A moment hierarchy for spins 5/2 on a ring of 8

All 8 sites have spin s = 5/2. H = Σ J Sᵢ·Sⱼ over 8 bonds:
J = 1 on 1–2, 1–8, 2–3, 3–4, 4–5, 5–6, 6–7, 7–8
It has 1,679,616 states and 16 site symmetries. Enclose its ground-state energy E₀.

Bounds are rounded outwards (lower ones down, upper ones up). Gaps and percentages come from the printed bounds.

Luttinger–Tisza. The matrix J has det(x − J) = x²(x + 2)(x − 2)(x² − 2)². Its lowest eigenvalue is −2, so J + μ ⪰ 0 for μ = 2. Then H + ½Σ μSᵢ² is a sum of squares, and E₀ ≥ −½Σ μ s(s+1) = −½(8×2×8.75) ≥ −70.000. With s² instead, unentangled states have ⟨H⟩ ≥ −50.000.

Or split H into solvable pieces and their symmetry images, and add up the minima. S(A) sums the spins on the sites A:
  0.5 S₁·S(2,8) ≥ −0.5×(5/2)×(5 + 1) = −7.5 [8 images]
Pairs in several pieces get their full J: 2×0.5 = 1 on 1–2 (and pairs equivalent by symmetry). So E₀ ≥ −8×7.5 = −60. Luttinger–Tisza's optimum would make 0.5 S₁·S(2,8) ≈ −8.8, below its minimum.

From above, couple spins of sizes a and b to c (a ⊗ b → c), step by step. In a coupled state Sᵢ acts as gᵢS(A) (projection theorem), with g = 1 at first. Joining A to B adds the energy K times the product S(A)·S(B), where K = Σ J gᵢgⱼ over the bonds between them:
  Align S(1,7) to 5: g = 1/2.
  Align S(4,6) to 5: g = 1/2.
  S(4,6) with S₅, 5 ⊗ 5/2 → 5/2: product (8.75 − 30 − 8.75)/2 = −15, K = 2×1×(1/2) = 1, energy −15; g scales by (30 − 15)/8.75 = 12/7 and −5/7.
  S(1,7) with S₈, 5 ⊗ 5/2 → 5/2: product (8.75 − 30 − 8.75)/2 = −15, K = 2×1×(1/2) = 1, energy −15; g scales by (30 − 15)/8.75 = 12/7 and −5/7.
  S₂ with S(4,5,6), 5/2 ⊗ 5/2 → 5: product (30 − 8.75 − 8.75)/2 = 6.25, K = 0, energy 0; g scales by 1/2 and 1/2.
  S(1,7,8) with S₃, 5/2 ⊗ 5/2 → 5: product (30 − 8.75 − 8.75)/2 = 6.25, K = 0, energy 0; g scales by 1/2 and 1/2.
  S(1,3,7,8) with S(2,4,5,6), 5 ⊗ 5 → 0: product (0 − 30 − 30)/2 = −30, K = 2×1×(3/7)×(1/2) + 1×(1/2)×(1/2) + 1×(3/7)×(3/7) = 169/196, energy −2535/98.
So E₀ ≤ −2×15 − 2535/98 = −5475/98, with S = 0.

Matrix-product states of spin 0 keeping 10, 30 and 100 multiplets (0.5 s) certify E₀ ≤ −58.086, −58.110 and −58.110. From below, minimize ⟨H⟩ over moments that obey ⟨O†O⟩ ≥ 0 for O in a growing span of operators, and two commutator conditions that any ground state meets. Quadratics are Sᵢ·Sⱼ, Sᵢ×Sⱼ and the symmetric traceless tensors SᵢᵃSⱼᵇ (also with i = j). Gaps are relative to the best trial energy, −58.110:
  the identity and the 8 spins, which is Luttinger–Tisza with the best μ (4 moments, <0.1 s): E₀ ≥ −70.000, gap 20%
  + quadratics on the 8 bonds (21 moments, <0.1 s): E₀ ≥ −58.546, gap 0.75%
  + quadratics on 16 pairs within distance 2 (37 moments, <0.1 s): E₀ ≥ −58.452, gap 0.59%
  + quadratics on all 28 pairs (42 moments, <0.1 s): E₀ ≥ −58.267, gap 0.27%
  + ⟨[H, Sᵢ·Sⱼ×Sₖ]⟩ = 0 (42 moments, <0.1 s): E₀ ≥ −58.263, gap 0.26%
  + ⟨[O†, [H, O]]⟩ ≥ 0 (42 moments, 0.2 s): E₀ ≥ −58.202, gap 0.16%
  + Sᵢ(Sⱼ·Sₖ) and Sᵢ·Sⱼ×Sₖ on connected sites (95 moments, 0.1 s): E₀ ≥ −58.125, gap 0.026%
So −7.2657 ≤ E₀/8 ≤ −7.2637. Entanglement gains at least −50 + 58.11 = 8.11, and the enclosure's width, 0.015, is 0.18% of that.

The quadratics gain 11.733 in reaching −58.267. That bound falls to −58.875 (5% of the gain lost) without Sᵢ·Sⱼ, falls to −66.252 (68% of the gain lost) without Sᵢ×Sⱼ and falls to −58.277 (under 1% of the gain lost) without the tensors.

Uncertified mean ⟨Sᵢ·Sⱼ⟩ in the last relaxation (trial state in brackets):
  distance 1: −7.27 (−7.26) on 8 pairs like 1–2
  distance 2: 5.74 (5.75) on 8 pairs like 1–3
  distance 3: −5.48 (−5.50) on 8 pairs like 1–4
  distance 4: 5.26 (5.27) on 4 pairs like 1–5
The pieces' gap of 3.3% arises as the trial state's unrounded correlations give 0.5 S₁·S(2,8) ≈ −7.26 against −7.5.

With ⟨H⟩ at most the trial energy, quadratics and commutators certify that in any ground state ⟨Sᵢ·Sⱼ⟩, averaged over the 8 pairs like 1–3, is in [5.66, 5.78], out of [−8.75, 6.25]. Likewise S(S+1) ≤ 0.5, so the total spin is 0. As no loop is frustrated, Lieb–Mattis agrees.